A particle in a polyomino of 13 squares

· A B C D
E F G · ·
H I J · ·
K L M · ·

A to M are unit squares. Bound the lowest eigenvalue λ of the continuum −∇² in the lettered region, with ψ = 0 on its walls. Is the five-point finite-difference eigenvalue a bound here?

Bounds are rounded outwards (lower ones down, upper ones up). Gaps and percentages come from the printed bounds.

Enlarging the region lowers λ, so the enclosing 5×4 box gives λ ≥ π²(1/25 + 1/16) ≥ 1.011. Rounding it into a disc of the same area 13 also lowers it (Faber–Krahn), so λ ≥ 2.4048²π/13 ≥ 1.397. Along a wall-to-wall chord of length ℓ, the kinetic energy is at least π²/ℓ² per unit probability. Summed over the axis-parallel chords through a point, 1/ℓ² is 1/16 + 1/16 = 1/8 in A and B; 1/16 + 1/9 = 25/144 in F, G, I, J, L and M; 1/9 + 1/9 = 2/9 in E, H and K; 1/16 + 1 = 17/16 in C and D. So λ ≥ π²/8 ≥ 1.233.

The inscribed 3×3 rectangle EFGHIJKLM gives λ ≤ 2π²/9 ≤ 2.194. A better trial state mixes the normalized ground states of two rectangles, each extended by zero: u₁ on EFGHIJKLM (3×3, level 2.194) and u₂ on ABFGIJLM (2×4, level 3.085). Where they overlap, (∫uᵢuⱼ, ∫∇uᵢ·∇uⱼ) is (0.722, 1.24) for u₁u₂. These are rounded to the safe side, and ψ = 10u₁ + 3u₂ has ∫ψ² ≥ 152.32 and ∫|∇ψ|² ≤ 321.565, so λ ≤ 2.112.

Hersch's method gives each shared edge its own number p, and adds p∫ψ² over that edge to the energy on one side and −p∫ψ² on the other, which changes nothing in total. Each square then separates into intervals with these Robin coefficients at their ends (∞ at walls), and λ is at least the lowest square's level. The table gives each interval's two coefficients and its ground state, with rounded constants and coordinates measured within the square, and adds up the exact levels, each rounded down.

square | x ends: ground state | y ends: ground state | level ≥
A | (∞, 0.36): sin(1.77x) | (−1.38, ∞): sinh(1.11(1−y)) | 3.137 − 1.231 = 1.906
B | (−0.36, 2.82): sin(0.880(1−x) + 0.30) | (−0.6, ∞): sin(1.05(1−y)) | 0.774 + 1.108 = 1.882
C | (−2.82, 2.84): sinh(2.82(1−x) + 2.8) | (∞, ∞): sin(πy) | −7.952 + 9.869 = 1.917
D | (−2.84, ∞): sinh(2.82(1−x)) | (∞, ∞): sin(πy) | −7.952 + 9.869 = 1.917
E | (∞, −1.02): sinh(0.245x) | (−0.25, ∞): sin(1.39(1−y)) | −0.061 + 1.941 = 1.880
F | (1.02, 0.43): cos(1.11x − 0.74) | (−0.19, 1.38): sin(0.810(1−y) + 0.53) | 1.235 + 0.655 = 1.890
G | (−0.43, ∞): sin(1.24(1−x)) | (−0.11, 0.6): cos(0.603y + 0.18) | 1.527 + 0.363 = 1.890
H | (∞, −0.63): sin(1.02x) | (0.71, 0.25): cos(0.921y − 0.66) | 1.031 + 0.849 = 1.880
I | (0.63, 0.57): cos(1.04x − 0.54) | (0.72, 0.19): cos(0.890y − 0.68) | 1.088 + 0.792 = 1.880
J | (−0.57, ∞): sin(1.09(1−x)) | (0.72, 0.11): cos(0.839y − 0.71) | 1.184 + 0.704 = 1.888
K | (∞, −0.61): sin(1.04x) | (∞, −0.71): sin(0.906y) | 1.082 + 0.821 = 1.903
L | (0.61, 0.6): cos(1.05x − 0.53) | (∞, −0.72): sin(0.891y) | 1.097 + 0.794 = 1.891
M | (−0.6, ∞): sin(1.05(1−x)) | (∞, −0.72): sin(0.891y) | 1.108 + 0.794 = 1.902

Hence λ ≥ 1.880, set by E, H and I. Subdividing tightens this. Each row below uses the optimal p on its grid for the lower bound, and Rayleigh–Ritz with piecewise biquadratic functions for the upper one. Graded parts grow as 1:3:5:… from both ends.

parts per side | numbers p | functions | lower | upper | gap/upper | time
1 | 17 | 35 | 1.887 | 1.953 | 3.4% | 7 ms
2 equal | 86 | 173 | 1.912 | 1.945 | 1.7% | 20 ms
4 equal | 380 | 761 | 1.926 | 1.942 | 0.82% | 40 ms
8 equal | 1592 | 3185 | 1.9342 | 1.9408 | 0.34% | 0.1 s
8 graded | 1592 | 3185 | 1.9367 | 1.9402 | 0.18% | 0.1 s
16 graded | 6512 | 13025 | 1.93911 | 1.94009 | 0.051% | 0.8 s

The certificate's 1.880 closes 89% of the gap between Faber–Krahn's 1.397 and the upper bound 1.94009.

On a box, the five-point Laplacian always underestimates λ. On this region it gives, in floating point:

spacing | inner points | eigenvalue | verdict
1/2 | 35 | 1.93984 | inside the enclosure
1/3 | 91 | 1.94664 | too high
1/4 | 173 | 1.94703 | too high
1/6 | 415 | 1.94570 | too high
1/8 | 761 | 1.94450 | too high
1/12 | 1765 | 1.94303 | too high
1/16 | 3185 | 1.94223 | too high
1/24 | 7273 | 1.94142 | too high

So it is not a lower bound here.